Stark shift of FBaCl at 20 kV/cm

Treat FBaCl as a rigid rotor with principal axes a, b and c, ignoring nuclear spin. Its calculated dipole (B3LYP/def2-TZVPPD) is 3.72 D along the a axis and 6.44 D along the b axis. With no angular momentum about the field, a state is a function of the field's direction n = (x, y, z) in the frame (a, b, c). In GHz, with its rounded rotational constants, a coupling of 0.5034 per D·kV/cm and L = −i n×∇ on the unit sphere,

H = 11.5 L_x² + 1.79 L_y² + 1.55 L_z² − 37.5x − 64.8y.

Bound its lowest eigenvalue E, and how well 20 kV/cm orients the dipole. All claims are about this model, not about experiment.

Bounds, including derived ones and any figure marked "at least", are rounded outwards (lower ones down, upper ones up), and the field term's minimum is rounded down. Gaps and percentages come from the printed bounds.

The field term alone gives E ≥ −74.8685. To use the kinetic energy, take Barta's bound E ≥ min Hψ/ψ with ψ = exp(k·n). The linear part of this local energy is (3.34k_x − 37.5)x + (13.05k_y − 64.8)y, when k_z = 0, and the rest is −11.5(n×k)_x² − 1.79(n×k)_y² − 1.55(n×k)_z². Cancelling the linear part, with k ≈ (11.2, 4.97, 0), proves E ≥ −510, worse than before. The better choice k = (1.4, 1.6, 0) has

Hψ/ψ ≈ −32.824x − 43.92y − 3.968x² + 6.944xy − 3.038y² − 32.948z².

Add 32.95(x² + y² + z² − 1), which is zero, and complete the squares:

28.98(x + 0.1198y − 0.5663)² + 29.5(y − 0.6778)² + 0.0016z² − 55.797.

Done in exact fractions, this gives E ≥ −55.80.

From above, k = (1.9, 2.2, 0) has |⟨n⟩| = coth 2|k| − 1/(2|k|) = 0.828013, with |k| = 2.90689, and energy (0.828013/2.90689)(1.67·1.9² + 6.525·2.2² − 37.5·1.9 − 64.8·2.2). Hence E ≤ −50.18.

For a convergent ladder, keep the spherical harmonics up to J, and within the rest replace the field term by its minimum, about −74.8685. That lowers H and leaves only shell J + 1 coupled; higher shells lie above 1.55(J + 2)(J + 3) − 74.8685. At J = 0 the coupled levels solve E = −37.5²/[3(−71.53 − E)] − 64.8²/[3(−61.82 − E)], the rest of shell 1 lies at −61.58, and the bound is the least of all these.

J | lower | Ritz (upper) | gap/|E| | time
0 | −87 | 0 | 170% | 4 ms
1 | −77 | −38 | 76% | 6 ms
2 | −68 | −48 | 39% | 5 ms
3 | −56.9 | −50.5 | 13% | 6 ms
4 | −51.29 | −50.97 | 0.63% | 7 ms
5 | −51.065 | −51.045 | 0.039% | 9 ms
6 | −51.0536 | −51.0525 | 0.0022% | 10 ms
7 | −51.053116 | −51.053073 | 8.4×10⁻⁵% | 20 ms
8 | −51.053099 | −51.053097 | 3.9×10⁻⁶% | 20 ms

So the exponentials miss E by 9.3% from below and 1.7% from above, and the ladder passes them at J = 4 and J = 3. Second-order perturbation theory, −(37.5²/3.34 + 64.8²/13.05)/3 = −248, is too low by at least 190. Harmonic libration about the field, with quanta 15.23 and 36.84, gives half their sum less 74.8685, or −48.83, too high by at least 2.2. Taken alone, the dipole along a gives [−27.163, −27.162] and the dipole along b gives [−40.456, −40.455]; their sum is too low by at least 16.

E is concave in the field, and its slope against the relative field is −√(37.5² + 64.8²)⟨cos⟩, for the angle between dipole and field. At 19.8 and 20.2 kV/cm it is at least −50.43643 and −51.67045, against at most −51.05309 midway. So (−50.43643 + 51.05309)/0.01 ≤ √(37.5² + 64.8²)⟨cos⟩ ≤ (−51.05309 + 51.67045)/0.01, and for FBaCl ⟨cos⟩ lies in [0.82365, 0.82460]. The last Ritz state has ⟨n⟩ = (0.519, 0.652, 0), uncertified, for a dipole along (0.501, 0.866, 0). The next eigenvalue of this H, 3.34 above E without a field, lies in [−36.42802, −36.42797] by the last row's matrices, which is 14.6250 to 14.6252 above it.

Gaps and ratios use the printed bounds unless stated. Intermediate decimals and uncertified values are each rounded from full precision. The comparisons with E use the table's best bounds, which are tighter than the worked exponentials'.